Two qubits with antisymmetric exchange, and two modes with anisotropic and quadrature coupling

With Pauli matrices X, Y, Z and untruncated oscillators a and b, in units of a's quantum,
H = Z₁ + 2Z₂ + 0.25(X₁Z₂ − Z₁X₂) + a†a + 2b†b + [(0.3(X₁ − X₂) + 0.15i(Y₁ − Y₂))a† + h.c.] + [0.6i(Y₁ + Y₂)b† + h.c.].
Bound the ground energy E from below, by sums of squares and by constraints on the ground state's moments.

Bounds are rounded outwards (lower ones down, upper ones up). Gaps and percentages come from the printed numbers, unless stated otherwise.

H is real. A Ritz state with up to 8 quanta gives E ≤ −3.31258235, which is S ≈ 0.266 below the uncoupled level at −3.0463. Dropping the squares A†A with A = 0.3(X₁ − X₂) + 0.15i(Y₁ − Y₂) + a and 2A†A with A = 0.3i(Y₁ + Y₂) + b leaves −0.585 + 1.09Z₁ + 2.09Z₂ + 0.18X₁X₂ + 0.25(X₁Z₂ − Z₁X₂) − 0.315Y₁Y₂, so E ≥ −3.8381, a gap of 2.0 S.

Any other squares A†A may be dropped too, if what remains acts on the qubits alone. Letting A combine a, a†, b, b† and qubit operators of the same symmetry gives −3.3250, closing 98% of that gap. Further terms in A, the best pair first, with the runners-up in brackets:
Z₁a and Z₁a†: −3.3175, 99% closed (in their place, the pair with Z₁b would reach about −3.3178 and that with Z₁Z₂b −3.3210).
Z₁Z₂b and Z₁Z₂b†: −3.3137, 99.8% closed (in their place, the pair with Z₂b would reach about −3.3150 and that with Z₂a −3.3152).

Pruned and rounded, such a certificate is H = R + Σ Qᵢⱼvᵢ†vⱼ, with Q positive semidefinite and given by its lower triangle:
v = (X₁, iY₁, X₂, iY₂, Z₁Z₂, a, a†, b, b†, Z₁a),
Q = [0.49; −0.5, 0.6; 0, 0.017, 0.981; 0.001, 0, −1, 1.054; −0.101, 0.125, 0.111, −0.125, 0.047; 0.166, −0.005, −0.125, 0.035, 0.056, 0.925; 0.134, −0.155, −0.175, 0.185, −0.056, 0, 0.074; −0.146, 0.467, −0.198, 0.409, 0.009, −0.005, −0.015, 1.912; 0.146, −0.133, 0.198, −0.191, −0.009, 0.015, 0.005, 0, 0.088; 0, 0, 0, 0, 0, 0, 0, 0, 0, 0.001].
Expanding reproduces H's terms with oscillators, for example:
X₁a: 0.166 + 0.134 = 0.3
iY₁a: 0.005 − 0.155 = −0.15
X₂a: −0.125 − 0.175 = −0.3
iY₂a: −0.035 + 0.185 = 0.15
iY₁b: −0.467 − 0.133 = −0.6
iY₂b: −0.409 − 0.191 = −0.6
a†a: 0.925 + 0.074 + 0.001 = 1
b†b: 1.912 + 0.088 = 2
X₁b: −0.146 + 0.146 = 0
X₂b: −0.198 + 0.198 = 0
What remains is R = −3.334, so E ≥ −3.334. This short version closes 96% of the first gap.

Allowing every A that is linear in the oscillators is the same as minimizing ⟨H⟩ over moments of degree 2 with all ⟨A†A⟩ ≥ 0, and gives −3.312656. An eigenstate also has ⟨[H, O]⟩ = 0, which that optimum violates. Of the most violated cases, these four gain most, with shares from unrounded bounds:
[H, iY₁a] = 0.15 − 0.3Z₁ + 0.3iY₁X₂ − 0.15Y₁Y₂ + 2X₁a − iY₁a − 0.5(X₁X₂a + Z₁Z₂a) − 0.6(Z₁a² + Z₁a†a) has the mean −0.0012. Imposed alone, it closes under 1% of what is left.
[H, X₁Z₂a] = −0.3Z₂ + 0.15(X₁X₂ + Z₁Z₂) + 0.3iX₁Y₂ − X₁Z₂a + 2iY₁Z₂a − 0.3(X₁X₂a² − X₁X₂a†a + Z₁Z₂a² − Z₁Z₂a†a) + 0.6i(X₁Y₂a² + X₁Y₂a†a) + 1.2(X₁X₂ab − X₁X₂b†a − Z₁Z₂ab + Z₁Z₂b†a) has the mean 0.0010. Imposed alone, it closes under 1% of what is left.
[H, X₁a] = −0.3 + 0.15Z₁ + 0.3X₁X₂ + 0.15iX₁Y₂ − X₁a + 2iY₁a − 0.5iY₁X₂a − 0.3(Z₁a² − Z₁a†a) − 1.2(Z₁ab − Z₁b†a) has the mean −9.3e-4. Imposed alone, it closes under 1% of what is left.
[H, iY₁Z₂b] = 0.6Z₂ − 0.6iY₁X₂ − 0.5Z₁b + 2X₁Z₂b − 2iY₁Z₂b − 0.3i(Y₁X₂ab − Y₁X₂a†b) − 0.6(Y₁Y₂ab + Y₁Y₂a†b + Z₁Z₂ab + Z₁Z₂a†b) + 1.2i(Y₁X₂b² − Y₁X₂b†b) has the mean 0.0010. Imposed alone, it closes under 1% of what is left.
A ground state has ⟨O†[H, O]⟩ ≥ 0 as well, since O cannot lower its energy. The cases that limit the fourth moments are
O = a²: ⟨0.6(X₁a†²a − X₂a†²a) + 0.3i(Y₁a†²a − Y₂a†²a) + 2a†²a²⟩ ≤ 0.
O = ab: ⟨0.6i(Y₁a†b†a + Y₂a†b†a) + 0.3(X₁a†b†b − X₂a†b†b) + 0.15i(Y₁a†b†b − Y₂a†b†b) + 3a†b†ab⟩ ≤ 0.
O = b²: ⟨1.2i(Y₁b†²b + Y₂b†²b) + 4b†²b²⟩ ≤ 0.

In the table O runs over the products whose commutator fits the degree, and ⟨Oᵢ†[H, Oⱼ]⟩ is a positive matrix.
constraints | moments | lower bound | gap/S | time
degree 2: squares | 125 | −3.312656 | 2.8e-4 | 30 ms
and [H, O] | 125 | −3.312624 | 1.6e-4 | 30 ms
and O†[H, O] | 125 | −3.312624 | 1.6e-4 | 70 ms
degree 4: squares alone | 571 | −3.312656 | 2.8e-4 | 0.6 s
and O†[H, O] for O = a², ab, b² | 571 | −3.31258296 | 2.3e-6 | 0.6 s
and [H, O] | 571 | −3.31258261 | 9.8e-7 | 1 s
and O†[H, O] | 571 | −3.31258237* | 7.5e-8 | 3 s
*Proved, but the solver was too inaccurate to tell whether these constraints give more.
Squares of degree 4 alone gain nothing, as their quartic terms cannot cancel. The solver's residuals are bounded with the ground state's ‖aᵏψ‖ ≤ 0.9ᵏ and ‖bᵏψ‖ ≤ 0.6ᵏ, which follow from taking those powers for O. Maximizing ⟨H⟩ under the last row's constraints gives E ≤ −3.3125823 with no trial state.

With ⟨H⟩ held below the Ritz bound, the sixth row encloses these moments of the equal mixture of ground states:
moment | first row's optimum (uncertified) | proved
⟨Z₁⟩ | −0.885 | [−0.8848, −0.8847]
⟨Z₂⟩ | −0.954 | [−0.9538, −0.9537]
⟨X₁Z₂⟩ | −0.229 | [−0.2288, −0.2287]
⟨Z₁X₂⟩ | 0.117 | [0.1167, 0.1168]
⟨X₁a⟩ | −0.158 | [−0.1578, −0.1577]
⟨iY₁a⟩ | 0.126 | [0.1257, 0.1258]
⟨X₂a⟩ | 0.101 | [0.1013, 0.1014]
⟨iY₂a⟩ | −0.076 | [−0.0759, −0.0758]
⟨iY₁b⟩ | 0.166 | [0.1659, 0.1660]